7 repelling beads joined by 9 springs

Classical beads a to g move in three dimensions. Each of the springs ab, ad, bc, bd, be, bg, cd, cf, de has the energy r²/2, and each of the 21 pairs of beads adds 1/r, r being their distance. Springs can cross. Enclose the lowest energy E₀.

Bounds are rounded outwards (lower ones down, upper ones up), the best c down, and energies in other dimensions up. Gaps come from the printed bounds.

For any w > 0, 1/r ≥ m(w) − wr²/2 with m = (3/2)w^(1/3), and equality at w = 1/r³. Giving each pair a weight w leaves Σ m(w) plus a quadratic form in the positions, with the matrix Ω = L − L(w), where L is the springs' graph Laplacian and L(w) that of the weights. So Ω ⪰ 0 proves E₀ ≥ Σ m(w).

Equal weights. The degrees are 2, 5, 3, 4, 2, 1, 1, and det(λ − L) = λ(λ − 2)(λ⁵ − 16λ⁴ + 91λ³ − 220λ² + 215λ − 70). Its lowest nonzero root, 0.6885, must cover the eigenvalue 7w of L(w), so w = 0.09835 (rounded down) and E₀ ≥ 14.54.

Paths. There are 9, 9, 3 pairs at graph distances D = 1, 2, 3. Try w = c/D³. By Cauchy–Schwarz a pair's r² is at most D times the sum of r² along a shortest path, so it loads each spring there by c/D², shared equally among such paths. The loads, divided by c, are
bg: 1 + 4/4 + 1/9 = 2.1111
bc: 1 + 3/4 + 2/9 = 1.9722
cf: 1 + 2/4 + 3/9 = 1.8333
cd: 1 + 2/4 + 1/9 = 1.6111
ab be: 1 + 2/4 + (1/2)/9 = 1.5556
ad de: 1 + 1/4 + (1/2)/9 = 1.3056
bd: 1 + 1/4 = 1.25
Loads up to 1 keep Ω ⪰ 0, so c ≈ 0.4737. The unrounded c gives m ≈ 1.1693, 0.5846, 0.3898 and E₀ ≥ 16.95. Testing Ω directly allows c = 0.5755, for 18.09.

Free weights. E is convex in the Gram matrix of the beads, so its minimum in 6 dimensions is easy to find, and its unrounded distances give the best w, here rounded down.
pairs | D | r | w | m
ab be | 1 | 1.197 | 0.582 | 1.25237
ad de | 1 | 1.099 | 0.753 | 1.36466
bc | 1 | 1.358 | 0.399 | 1.10429
bd | 1 | 0.969 | 1.1 | 1.54842
bg | 1 | 1.337 | 0.418 | 1.12154
cd | 1 | 1.181 | 0.606 | 1.26935
cf | 1 | 1.245 | 0.518 | 1.20467
ac ce | 2 | 1.936 | 0.137 | 0.77327
ae | 2 | 1.720 | 0.196 | 0.87132
ag eg | 2 | 2.162 | 0.0989 | 0.69368
bf | 2 | 2.574 | 0.0586 | 0.58263
cg | 2 | 2.415 | 0.0709 | 0.62083
df | 2 | 2.357 | 0.0763 | 0.63621
dg | 2 | 2.303 | 0.0818 | 0.65114
af ef | 3 | 3.087 | 0.0339 | 0.48546
fg | 3 | 3.431 | 0.0247 | 0.43684
Ω has the diagonal 0.199, 1.86, 1.132, 0.63, 0.199, 0.255, 0.207, and exact elimination finds only the positive pivots 0.199, 0.983, 0.938, 0.009, 0.001, 0.0004. So E₀ ≥ 19.1861. Weights of 14 digits (<0.01 s) give 19.195031, and with the best of 150 descents in 3D,
19.195031 ≤ E₀ ≤ 19.195032.

Relative to the upper bound, the gap is 24% with equal weights, 12% with paths, 5.8% with the best c and under 0.0001% with free weights. The relaxed optimum spans 3 dimensions (numerically), with Σx² = 7.83, 3.08, 1.48 along its principal axes. The best energies found in 1D (22.1590) and in 2D (19.6137) obey the same bound.